The ground-state spin of Fe₆Ni₄ as a supertetrahedron

Sites 1, 8, 9, 10 are Ni²⁺ (s = 1); sites 2…7 are Fe³⁺ (s = 5/2). H = Σ J Sᵢ·Sⱼ over 24 bonds (model values, cm⁻¹):
J = 60 on 2–5, 3–6, 4–7
J = 30 on 1–5, 1–6, 1–7, 2–8, 2–9, 3–8, 3–10, 4–9, 4–10, 5–8, 5–9, 6–8, 6–10, 7–9, 7–10
J = 20 on 5–6, 5–7, 6–7
J = −4 on 8–9, 8–10, 9–10
Without diagonalizing, which total spin from 0 to 19 has the least energy E(S)? M is the total Sᶻ.

Bounds, including those in the coupled state's steps, are rounded outwards (lower ones down, upper ones up). Differences and the percentage come from the printed bounds.

Lieb–Mattis fails on the loop 1–5–6–1, with its 3 antiferromagnetic bonds. A best collinear state turns 4, 5, 6 down and frustrates 1–7, 2–8, 2–9, 3–8, 3–10, 5–6, 7–9, 7–10, for an energy −2637 + 2×650 = −1337 and |M| = 4. Others tie with it at |M| = 2.

S(A) sums the spins on the sites A, and a ⊗ b → c gives the sizes of two spins and of their sum. In a coupled state Sᵢ acts as gᵢS(A) (projection theorem), with g = 1 at first. Joining A to B adds the energy K times the product S(A)·S(B), where K = Σ J gᵢgⱼ over the bonds between them:
  Align S(1,2) to 7/2: g = 2/7 for s = 1 and 5/7 for s = 5/2.
  Align S(6,10) to 7/2: g = 2/7 for s = 1 and 5/7 for s = 5/2, inner bonds 30×2.5 = 75.
  Align S(8,9) to 2: g = 1/2, inner bonds −4×1 = −4.
  S₃ with S(6,10), 5/2 ⊗ 7/2 → 1: product (2 − 8.75 − 15.75)/2 = −11.25, K = 60×(5/7) + 30×(2/7) = 360/7, energy −4050/7; g scales by (8.75 − 11.25)/2 = −5/4 and 9/4.
  S(3,6,10) with S₄, 1 ⊗ 5/2 → 7/2: product (15.75 − 2 − 8.75)/2 = 2.5, K = 30×(9/14) = 135/7, energy 675/14; g scales by (2 + 2.5)/15.75 = 2/7 and 5/7.
  S(3,4,6,10) with S₇, 7/2 ⊗ 5/2 → 1: product (2 − 15.75 − 8.75)/2 = −11.25, K = 60×(5/7) + 20×(45/98) + 30×(9/49) = 2820/49, energy −31725/49; g scales by (15.75 − 11.25)/2 = 9/4 and −5/4.
  S(3,4,6,7,10) with S(8,9), 1 ⊗ 2 → 1: product (2 − 2 − 6)/2 = −3, K = 30×(−45/56)×(1/2) + 30×(1/2)×(45/28) + 30×(1/2)×(405/392) + 30×(−5/4)×(1/2) − 2×4×(81/196)×(1/2) = 1401/196, energy −4203/196; g scales by (2 − 3)/2 = −1/2 and 3/2.
  S(1,2) with S(3,4,6…10), 7/2 ⊗ 1 → 5/2: product (8.75 − 15.75 − 2)/2 = −4.5, K = 30×(−405/784)×(2/7) + 30×(2/7)×(5/8) + 2×30×(5/7)×(3/4) > 33.072, energy < −148.82; g scales by (15.75 − 4.5)/8.75 = 9/7 and −2/7.
  S(1,2,3,4,6…10) with S₅, 5/2 ⊗ 5/2 → 0: product (0 − 8.75 − 8.75)/2 = −8.75, K = 30×(18/49) + 60×(45/49) + 20×(405/2744) + 20×(−5/28) + 2×30×(−3/14) = 36115/686, energy < −460.65.
So min E ≤ 75 − 4 − 4050/7 + 675/14 − 31725/49 − 4203/196 − 148.82 − 460.65 < −1737.7, with S = 0. A matrix-product state certifies E(1) ≤ −1832.3. Any sector with a lower bound above that is out.

Split H − 120M into solvable pieces, whose minima add up to a lower bound. M′ is a piece's own M:
  −14 S₈·S₉ is least at 1 ⊗ 1 → 2: 14×(−1) = −14; likewise S₈·S₁₀ and S₉·S₁₀
  10 S₅·S(1,2) − 20M′ is least at 5/2 ⊗ 7/2 → 1: 10×(−11.25) − 20×1 = −132.5; likewise S₆·S(1,3) and S₇·S(1,4)
  10 S(2,5,8)² − 40M′ is least at spin 1: 10×2 − 40×1 = −20; likewise S(2,5,9)², S(3,6,8)², S(3,6,10)², S(4,7,9)² and S(4,7,10)²
  10 S(1,5,6,7)² is least at spin 1/2: 10×0.75 = 7.5
  5 S(2,5,8,9)² − 20M′ is least at spin 1: 5×2 − 20×1 = −10; likewise S(3,6,8,10)² and S(4,7,9,10)²
Bonds in several pieces get their full J: 20 + 10 = 30 on 1–5, 2–8, 5–8; 2×20 + 2×10 = 60 on 2–5; 10 − 14 = −4 on 8–9 (and bonds equivalent by symmetry). The pieces' fields total 3×20 = 60 on 1; 2×40 + 2×20 = 120 on 2…10. The field missing on single spins costs at most 60×1 = 60. Subtract the squares' s(s+1) terms, 1775. The sum is −3×14 − 3×132.5 − 6×20 + 7.5 − 3×10 − 60 − 1775 = −2417, so at M = S, E(S) ≥ −2417 + 120S. That reaches −1832.3 at S ≈ 4.87, and excludes S ≥ 5.

A moment bound minimizes ⟨H⟩ requiring only ⟨O†O⟩ ≥ 0 for spin polynomials O of a given degree (at degree 3, scalars and vectors on connected sites), and that S² acts as S(S+1) in the moments used. Optimality adds two facts about a sector's lowest state: ⟨[H, Sᵢ·Sⱼ×Sₖ]⟩ = 0, and ⟨[O, [H, O]]⟩ ≥ 0 for O = Σ c Sᵢ·Sⱼ. Certified bounds on E(S) (costs are for S = 1), with a dash where one wasn't run:
S | multiplets | degree 1 (12 moments, <0.1 s) ≥ | degree 2 (216, 0.1 s) ≥ | + optimality (216, 0.4 s) ≥ | + degree 3 (1918, 7 s) ≥ | trial ≤
0 | 7407 | −2065.2 | −1859.2 | −1855.4 | −1834.2 | −1822.8
1 | 21,283 | −2086.6 | −1871.8 | −1866.9 | −1844.8 | −1832.3
2 | 32,535 | −2075.8 | −1858.2 | −1853.6 | −1834.3 | −1816.0
3 | 39,987 | −2044.5 | −1819.8 | – | – | –
4 | 43,158 | −1993.0 | −1757.7 | – | – | –
The spins not listed are already excluded.

Degree 1 removes none; degree 2 removes S = 3 and 4; optimality removes none; degree 3 removes none. E(1) is enclosed to 12.5 cm⁻¹ (0.68% of 1832.3). The bounds don't decide among S = 0, 1 and 2. The trial energy for S = 0 is 9.5 cm⁻¹ above that for 1, and E(0) is enclosed to 11.4.

Uncertified mean ⟨Sᶻᵢ⟩ at M = S = 1 in the last relaxation (trial state in brackets): 0.74 (0.78) on {1}, 0.13 (0.12) on {2,3,4}, −0.37 (−0.39) on {5,6,7}, 0.33 (0.34) on {8,9,10}. Over all sites they add up to M, apart from rounding.